Bounds on the lowest ²Σu⁺ and ⁴Σu⁺ levels of three electrons on three charges 3/2 (line, R = 2 bohr)

Three electrons move in the continuum around fixed point charges: X(1), X(2) and X(3) lie on a line in that order, with spacing R, where R = 2. In atomic units Ĥ = h₁ + h₂ + h₃ + 1/r₁₂ + 1/r₁₃ + 1/r₂₃, with h = −∇²/2 − (3/2)/r_X(1) − (3/2)/r_X(2) − (3/2)/r_X(3). Energies omit the Coulomb energy among the centres, 2·(9/4)/2 + (9/4)/4 = 2.8125. The point group is D∞h, of whose rotations about the z axis only multiples of 45° are used to sort the states. In each of the sectors ²Σu⁺ (transforming like z) and ⁴Σu⁺, the levels are E₀ ≤ E₁ ≤ …, with each multiplet counted once. Enclose E₀.

Bounds are rounded outwards (lower ones and ρ down, upper ones up). Percentage gaps come from the printed numbers.

The simplest bound unites the centres. With the hydrogen-like g_A = −∇²/2 − 4.5/r_A, h = (1/3)g_X(1) + (1/3)g_X(2) + (1/3)g_X(3), so dropping the repulsion and filling each g's shells gives at least −22.78125 for doublets (1s² 2s) and −15.1875 for quartets (1s 2s 2p). The states of h below −0.464 are counted by the eigenvalues above 1 of its Birman–Schwinger kernel. Expanding that in 1518 Sturmians, with a bound on the rest, shows that eigenvalue number 32 is at most 0.979, so there are only 31: 6×σg + 5×σu + 4×πu + 2×πg + 2×δg + δu + φu. Gaussian orbitals |i⟩ approximate those, and πg + πu + σg + σu more allow for correlation. Bounds on their residuals prove h ≥ Σ eᵢ|i⟩⟨i| − 0.464(1 − P), where P projects on all 37. These are the main ones used below, with their radius about the centre of charge, their mean inverse distance from each kind of centre (which shows where they sit) and their e:

orbital | √⟨r²⟩ | ⟨1/r_X(1)⟩ | ⟨1/r_X(2)⟩ | e
1σg | 1.31 | 0.59 | 1.34 | −2.6936
1σu | 2.10 | 0.91 | 0.55 | −2.2534
2σg | 2.10 | 0.86 | 0.84 | −1.9549
1πu | 2.21 | 0.41 | 0.58 | −1.3885
3σg | 3.0 | 0.37 | 0.48 | −1.1148
1πg | 3.0 | 0.41 | 0.40 | −1.0442
2σu | 3.5 | 0.42 | 0.44 | −0.9764
1δg | 3.4 | 0.30 | 0.35 | −0.8474
3σu | 3.4 | 0.45 | 0.38 | −0.8441
4σg | 4.3 | 0.34 | 0.37 | −0.8305

Without repulsion a configuration has its bare energy, the sum of its e. Bazley's projection restores part of the repulsion: by Cauchy–Schwarz, 1/r₁₂ is at least the operator that is (Q r₁₂ Q)⁻¹ on a set Q of orbital pairs and 0 elsewhere. One use of it is to split Ĥ into pairs, as half the sum of hᵢ + hⱼ + 2/rᵢⱼ. Each term is then above −4.193 (³Σu⁺) as a triplet and −4.259 (¹Σg⁺) as a singlet. That gives (3/4)(−4.193 − 4.259) ≥ −6.339 for doublets, which have on average 3/2 pairs of each kind, and (3/2)(−4.193) ≥ −6.290 for quartets, whose three pairs are all triplets. With the three projected repulsions kept together, a state with an electron outside P is only known to lie above the other two electrons' bound plus that electron's −0.464. That is a ceiling on the bounds, at −4.732 − 0.464 = −5.196 for doublets and −4.550 − 0.464 = −5.014 for quartets. With all pairs in Q, the sectors with the lowest bounds are:

sector | lowest configuration | bare | configurations | E₀ ≥
²Σu⁺ | (1σg)² 1σu | −2.6936 − 2.6936 − 2.2534 = −7.6406 | 959 | −6.118
²Σg⁺ | (1σg)² 2σg | −2.6936 − 2.6936 − 1.9549 = −7.3421 | 974 | −5.894
²Πu | (1σg)² 1πu | −2.6936 − 2.6936 − 1.3885 = −6.7757 | 1424 | −5.316
²Πg | (1σg)² 1πg | −2.6936 − 2.6936 − 1.0442 = −6.4314 | 1392 | ceiling
²Δg | (1σg)² 1δg | −2.6936 − 2.6936 − 0.8474 = −6.2346 | 1055 | ceiling
⁴Σu⁺ | 1σg 1σu 2σg | −2.6936 − 2.2534 − 1.9549 = −6.9019 | 403 | −5.720
⁴Πg | 1σg 1σu 1πu | −2.6936 − 2.2534 − 1.3885 = −6.3355 | 663 | −5.171
⁴Πu | 1σg 2σg 1πu | −2.6936 − 1.9549 − 1.3885 = −6.0370 | 650 | ceiling
⁴Σg⁺ | 1σg 1σu 2σu | −2.6936 − 2.2534 − 0.9764 = −5.9234 | 394 | ceiling
⁴Δu | 1σg 1σu 1δg | −2.6936 − 2.2534 − 0.8474 = −5.7944 | 477 | ceiling

The next bare energies in ²Σu⁺ are 1σg 1σu 2σg at −6.9019, (1σg)² 2σu at −6.3636 and (1σg)² 3σu at −6.2313. The next bare energies in ⁴Σu⁺ are 1σg 1σu 3σg at −6.0618, 1σg 1σu 4σg at −5.7775 and 1σg 2σg 2σu at −5.6249. With Q limited to pairs of the lowest orbitals (33 s in all), the ceiling and the first two levels' bounds are:

orbitals | ²Σu⁺ ceiling | E₀ ≥ | E₁ ≥ | ⁴Σu⁺ ceiling | E₀ ≥ | E₁ ≥
2 | −5.236 | −6.531 | −6.365 | −5.113 | −6.531 | −5.691
3 | −5.225 | −6.173 | −5.737 | −5.026 | −5.776 | −5.677
5 | −5.221 | −6.169 | −5.733 | −5.026 | −5.776 | −5.677
8 | −5.214 | −6.160 | −5.727 | −5.025 | −5.775 | −5.391
12 | −5.213 | −6.146 | −5.418 | −5.019 | −5.746 | −5.385
18 | −5.209 | −6.141 | −5.406 | −5.018 | −5.740 | −5.055
31 | −5.207 | −6.135 | −5.396 | −5.017 | −5.733 | −5.052
35 | −5.202 | −6.126 | −5.389 | −5.016 | −5.732 | −5.048
37 | −5.196 | −6.118 | −5.363 | −5.014 | −5.720 | −5.046

For a normalized ψ of K symmetrized correlated Gaussians, λ = ⟨Ĥ⟩ is an upper bound and r = (Ĥ − λ)ψ is the residual. If λ < ρ ≤ E₁, then (Ĥ − E₀)(Ĥ − ρ) ≥ 0, which gives Temple's E₀ ≥ λ − ‖r‖²/(ρ − λ). Even with half its kinetic energy, h is certified to stay above −4.1. So with T the electrons' kinetic energy and any s > 0, Ĥ + c ≥ (T + s)/2 for c = 12.3 + s/2. Dividing the product by Ĥ + c discounts the residual's short wavelengths, and gives the weighted bound E₀ ≥ λ − μ(ρ + c)/(ρ − λ) for a certified μ ≥ 2⟨r|(T + s)⁻¹|r⟩. Both norms are rounded up far enough to cover the rounding of λ.

²Σu⁺ has ρ = −5.363, s = 2 and c = 13.3:

K | λ | ‖r‖² | μ | Temple's bound | weighted bound | seconds
2 | −5.781 | 4.39 | 0.428 | −16.3 | −13.908 | 0.2
4 | −5.932 | 3.90 | 0.209 | −12.79 | −8.848 | 0.4
8 | −6.006 | 3.01 | 0.107 | −10.69 | −7.327 | 1
16 | −6.046 | 2.37 | 0.0457 | −9.52 | −6.578 | 2.3
32 | −6.063 | 1.35 | 0.0146 | −8.00 | −6.229 | 6.3
64 | −6.0685 | 0.775 | 0.00395 | −7.17 | −6.1130 | 22
128 | −6.06989 | 0.402 | 0.000839 | −6.639 | −6.07932 | 84

In the last row ρ − λ = 0.70689, so the weighted bound subtracts 0.000839·7.937/0.70689 ≤ 0.00943.

⁴Σu⁺ has ρ = −5.046, s = 2 and c = 13.3:

K | λ | ‖r‖² | μ | Temple's bound | weighted bound | seconds
2 | −5.468 | 4.88 | 0.329 | −17.1 | −11.903 | 0.2
4 | −5.623 | 3.71 | 0.111 | −12.06 | −7.211 | 0.4
8 | −5.665 | 2.58 | 0.0423 | −9.84 | −6.230 | 0.9
16 | −5.682 | 1.66 | 0.0145 | −8.30 | −5.871 | 2.3
32 | −5.6885 | 0.849 | 0.00377 | −7.01 | −5.7370 | 6.2
64 | −5.6899 | 0.458 | 0.000836 | −6.402 | −5.7007 | 23
128 | −5.69026 | 0.212 | 0.000168 | −6.020 | −5.69242 | 82

In the last row ρ − λ = 0.64426, so the weighted bound subtracts 0.000168·8.254/0.64426 ≤ 0.00216.

Here are the lower bounds together. In brackets is each one's gap to the best upper bound, relative to the ionization energy (the ion's ground energy, from a separate trial function, less this level's upper bound: −4.709 + 6.069 = 1.360 for ²Σu⁺) and the mean electron repulsion (1.169 for ⁴Σu⁺).

method | ²Σu⁺ | ⁴Σu⁺
united centres | −22.782 (1229%) | −15.188 (812%)
bare | −7.6406 (115%) | −6.9019 (104%)
pairs | −6.339 (20%) | −6.290 (51%)
Bazley, 37 orbitals | −6.118 (3.5%) | −5.720 (2.5%)
Temple | −6.639 (42%) | −6.020 (28%)
weighted | −6.07932 (0.69%) | −5.69242 (0.18%)
E₀ ∈ | [−6.07932, −6.06989] | [−5.69242, −5.69026]

⁴Σu⁺ − ²Σu⁺ is in [0.37747, 0.38906], and the first row whose bound on ⁴Σu⁺ proves that order is "Bazley, 37 orbitals". Adding 2.8125 for the centres puts ²Σu⁺ above −3.267, at least 0.108 above separated centres with one 1s electron on a charge 3/2, one 1s electron on another charge 3/2 and one 1s electron on another charge 3/2 (−9/8 − 9/8 − 9/8 = −3.375). Adding 2.8125 for the centres puts ⁴Σu⁺ above −2.880, at least 0.495 above separated centres with one 1s electron on a charge 3/2, one 1s electron on another charge 3/2 and one 1s electron on another charge 3/2. The lowest doublet is ²Σu⁺, as the same methods give ²Σg⁺ ≥ −5.894, ²Πu ≥ −5.316 and at least −5.196 in every other sector. The lowest quartet is ⁴Σu⁺, as the same methods give ⁴Πg ≥ −5.171 and at least −5.014 in every other sector. The last trial functions have these means, which are not bounds (Σ runs over the electrons or their pairs, and equivalent centres are averaged):

state | kinetic energy | r₁₂ | Σ1/rᵢⱼ | Σ1/r_X(1) | Σ1/r_X(2)
²Σu⁺ | 3.106 | 2.75 | 1.375 | 2.216 | 2.602
⁴Σu⁺ | 3.983 | 3.04 | 1.169 | 2.313 | 2.603